Four bosons in a lattice of four wells, in one dimension

Four bosons (ħ = m = 1) move in the continuum between hard walls at x = ±4, in the potential v(x) = 0.5 cos(πx). They have the softened dipolar repulsion w(r) = 2/(r² + 0.5625)^(3/2). E is the lowest level, and E′ the second level.

Bounds, including those on w, one-particle levels and Onsager's cost, are rounded outwards (lower ones down, upper ones up). Gaps come from the printed numbers.

The lowest one-particle levels are:
orbital | free wavenumber | energy to first order in v | certified at least
1 | (1/8)π | 0.077 + 0 | 0.050
2 | (1/4)π | 0.308 + 0 | 0.274
3 | (3/8)π | 0.694 + 0 | 0.638
4 | (1/2)π | 1.234 − 0.250 | 0.977
Dropping w gives E ≥ 4 × 0.050 = 0.200, and w ≥ w(8) ≥ 0.003 for each of six pairs raises that to 0.218.

Onsager: w is positive definite, so the four particles with countercharges 0.6, 0.8, 0.8 and 0.6 at −2.75, −1, 1 and 2.75 have energy ≥ 0, self-terms included. In place of their repulsion, v gains 0.6w(|x + 2.75|) + 0.8w(|x + 1|) + 0.8w(|x − 1|) + 0.6w(|x − 2.75|), at a cost of ½(4 + 0.6² + 0.8² + 0.8² + 0.6²)w(0) + 0.96w(1.75) + 0.64w(2) + 0.96w(3.75) + 0.36w(5.5) ≤ 14.671. The new levels give E ≥ 4 × 2.703 − 14.671 = −3.859, worse than dropping w.

A preliminary trial state gives E ≤ 3.12. Bazley's inequality w ≥ P[P(w + c)⁻¹P]⁻¹P − c holds for any projection P and shift c > 0. If P keeps the orbital products with energy under the cutoff 3.12 + 6c, all others stay at or above 3.12, and a finite matrix gives the bound. Projected singly, the pairs in the orbitals (1,1,1,1), even or odd under exchange, would trade means for harmonic means:
pair | number | ⟨w⟩ | 1/⟨1/(w + 0.2)⟩ − 0.2
(1,1) even | 6 | 1.230 | 0.345
First order is about 0.200 + 6 × 1.230 ≈ 7.580. The cutoff 4.32 keeps 67 states and gives 2.940. The best trial state's main configurations in the first eight orbitals have these uncertified weights.
orbitals | energy | in that matrix's lowest state | in the best trial state
(1,1,1,3) | 3 × 0.050 + 0.638 = 0.788 | 0.2370 | 0.2087
(1,1,2,2) | 2 × 0.050 + 2 × 0.274 = 0.648 | 0.1524 | 0.1354
(1,1,1,1) | 4 × 0.050 = 0.200 | 0.1295 | 0.1138
(2,2,2,2) | 4 × 0.274 = 1.096 | 0.0804 | 0.0789
(1,2,3,4) | 0.050 + 0.274 + 0.638 + 0.977 = 1.939 | 0.0761 | 0.0788
(1,1,2,4) | 2 × 0.050 + 0.274 + 0.977 = 1.351 | 0.0814 | 0.0750
(1,1,4,4) | 2 × 0.050 + 2 × 0.977 = 2.054 | 0.0551 | 0.0572
all others | – | 0.1881 | 0.2522

Rayleigh–Ritz gives upper bounds, and gaps are relative to w's effect, 2.88.
c | cutoff | states | lower | upper | gap | time
0.2 | 4.32 | 67 | 2.94 | 3.30 | 13% | 50 ms
0.7 | 7.32 | 168 | 3.067 | 3.082 | 0.52% | 70 ms
1.5 | 12.12 | 423 | 3.0769 | 3.0782 | 0.045% | 0.15 s
3 | 21.12 | 1198 | 3.077833 | 3.077913 | 0.0028% | 0.94 s
At the fixed cutoff 12.12, c = 0.075 gives 3.07423, c = 0.75 gives 3.07635, c = 1.5 gives 3.07692 and c = 1.65 gives only the omitted states' 12.12 − 6 × 1.65 = 2.22. Altogether 3.077833 ≤ E ≤ 3.077913.

The same method encloses the other states.
state | bound without w | main orbitals and weight | lower | upper | minus E
second level | 0.424 | (1,2,2,2), 27% | 4.12791 | 4.12852 | [1.049997, 1.050687]
third level | 0.648 | (1,1,1,1), 18% | 4.54864 | 4.54937 | [1.470727, 1.471537]

Other repulsions give:
w | E | E′ − E
0.2/(r² + 0.5625)^(3/2) | [0.79791, 0.79871] | [0.29809, 0.30009]
0.5/(r² + 0.5625)^(3/2) | [1.4073, 1.4096] | [0.4057, 0.4117]
1/(r² + 0.5625)^(3/2) | [2.1148, 2.1175] | [0.6341, 0.6422]
3/(r² + 0.5625)^(3/2) | [3.79516, 3.79552] | [1.32234, 1.32356]